Ground state of a quantum tree with six Dirichlet ends

The wires are BD, BE, DG, GH, HO, IO of length 2; AB, BC, CF, GJ, HI, CO, DO, IO of length 3; BO of length 6. On each, the Hamiltonian is −d²/dx². At an end marked O, ψ = 0. At the vertices A to J, ψ is continuous and its outgoing slopes add up to zero. Bound the lowest level λ₁.

Bounds are rounded outwards (lower ones down, upper ones up), and the tabulated energies are rounded up. Gaps come from the printed bounds.

The total length is 42, and cutting AB, BE, CF or GJ would isolate a part from O, so rearrangement onto an interval with one free end gives λ₁ ≥ π²/7056 ≥ 0.00139.

The torsion function w solves −w″ = 1. Its vertex values, named after the vertices, obey Σ(own − neighbour's)/ℓ = Σℓ/2, summed over a vertex's wires, of lengths ℓ:

2A − 2B = 9
−2A + 11B − 2C − 3D − 3E = 48
−2B + 6C − 2F = 27
−3B + 8D − 3G = 21
−B + E = 2
−2C + 2F = 9
−3D + 8G − 3H − 2J = 21
−3G + 8H − 2I = 21
−2H + 7I = 24
−2G + 2J = 9

So (A, B, C, D, E, F, G, H, I, J) = (747, 648, 522, 486, 692, 621, 494, 282, 156, 593)/22.

wire | ℓ | w, with x from the first end | maximum | ∫w | ∫w²
AB | 3 | 747/22 − x²/2 | 747/22 at A | 1071/11 | 3165.3
BC | 3 | 324/11 − 9x/22 − x²/2 | 324/11 at B | 3609/44 | 2251.1
BD | 2 | 324/11 − 59x/22 − x²/2 | 324/11 at B | 1723/33 | 1372.1
BE | 2 | 324/11 + 2x − x²/2 | 346/11 at E | 2032/33 | 1896.5
CF | 3 | 261/11 + 3x − x²/2 | 621/22 at F | 882/11 | 2148.4
DG | 2 | 243/11 + 13x/11 − x²/2 | 22.79 at x = 13/11 | 1492/33 | 1022.1
GH | 2 | 247/11 − 42x/11 − x²/2 | 247/11 at G | 1186/33 | 661.3
GJ | 3 | 247/11 + 3x − x²/2 | 593/22 at J | 840/11 | 1949.2
HI | 3 | 141/11 − 9x/22 − x²/2 | 141/11 at H | 1413/44 | 352.3
BO | 6 | 324/11 − 21x/11 − x²/2 | 324/11 at B | 1170/11 | 2330.1
CO | 3 | 261/11 − 141x/22 − x²/2 | 261/11 at C | 1665/44 | 618.4
DO | 3 | 243/11 − 129x/22 − x²/2 | 243/11 at D | 1557/44 | 539.7
HO | 2 | 141/11 − 119x/22 − x²/2 | 141/11 at H | 445/33 | 118.3
IO | 2 | 78/11 − 28x/11 − x²/2 | 78/11 at I | 256/33 | 38.5
IO | 3 | 78/11 − 19x/22 − x²/2 | 78/11 at I | 567/44 | 68.3

For a positive function, the least value of −w″/w is a lower bound (Barta), so λ₁ ≥ 1/max w ≥ 0.02945. As a trial state, w gives λ₁ ≤ ∫w/∫w² ≈ 776.7/18532, at most 0.04192.

Grounding one more vertex (ψ = 0 there) gives a lowest level of at most λ₂. The new torsion function peaks at 23.18 for A, 17.91 for B, 23.74 for C, 108/5 for D, 22.52 for E, 29.08 for F, 27.44 for G, 63/2 for H, 33.50 for I and 31.02 for J. With B grounded it has A = 9/2, C = 9, D = 972/127, E = 2, F = 27/2, G = 1703/127, H = 1164/127, I = 768/127, J = 4549/254 and peaks at J, so Barta gives λ₂ ≥ 0.0558.

With more digits, the energy of w is 776.705/18531.8 ≈ 0.041912, and its variance is 42/18531.8 − 0.041912² ≈ 0.0005098. Temple's bound is 0.041912 − 0.0005098/(0.0558 − 0.041912), so λ₁ ≥ 0.00520, no better than Barta's 0.02945. Each further step solves −v″ = w and replaces w by v. The table gives its energy and variance, and Temple's bound both with λ₂ ≥ 0.0558 and with λ₂ ≥ 0.0889, which an exact count of levels proves.

step | upper | variance | lower, with 0.0558 | with 0.0889 | smaller gap/upper | time so far
1 | 0.041912 | 0.0005098 | 0.00520 | 0.03106 | 26% | <1 ms
2 | 0.040293 | 1.16×10⁻⁵ | 0.03954 | 0.04005 | 0.60% | 3 ms
3 | 0.040175 | 1.29×10⁻⁶ | 0.040092 | 0.040148 | 0.067% | 5 ms
4 | 0.04015554 | 2.28×10⁻⁷ | 0.0401409 | 0.0401508 | 0.012% | 8 ms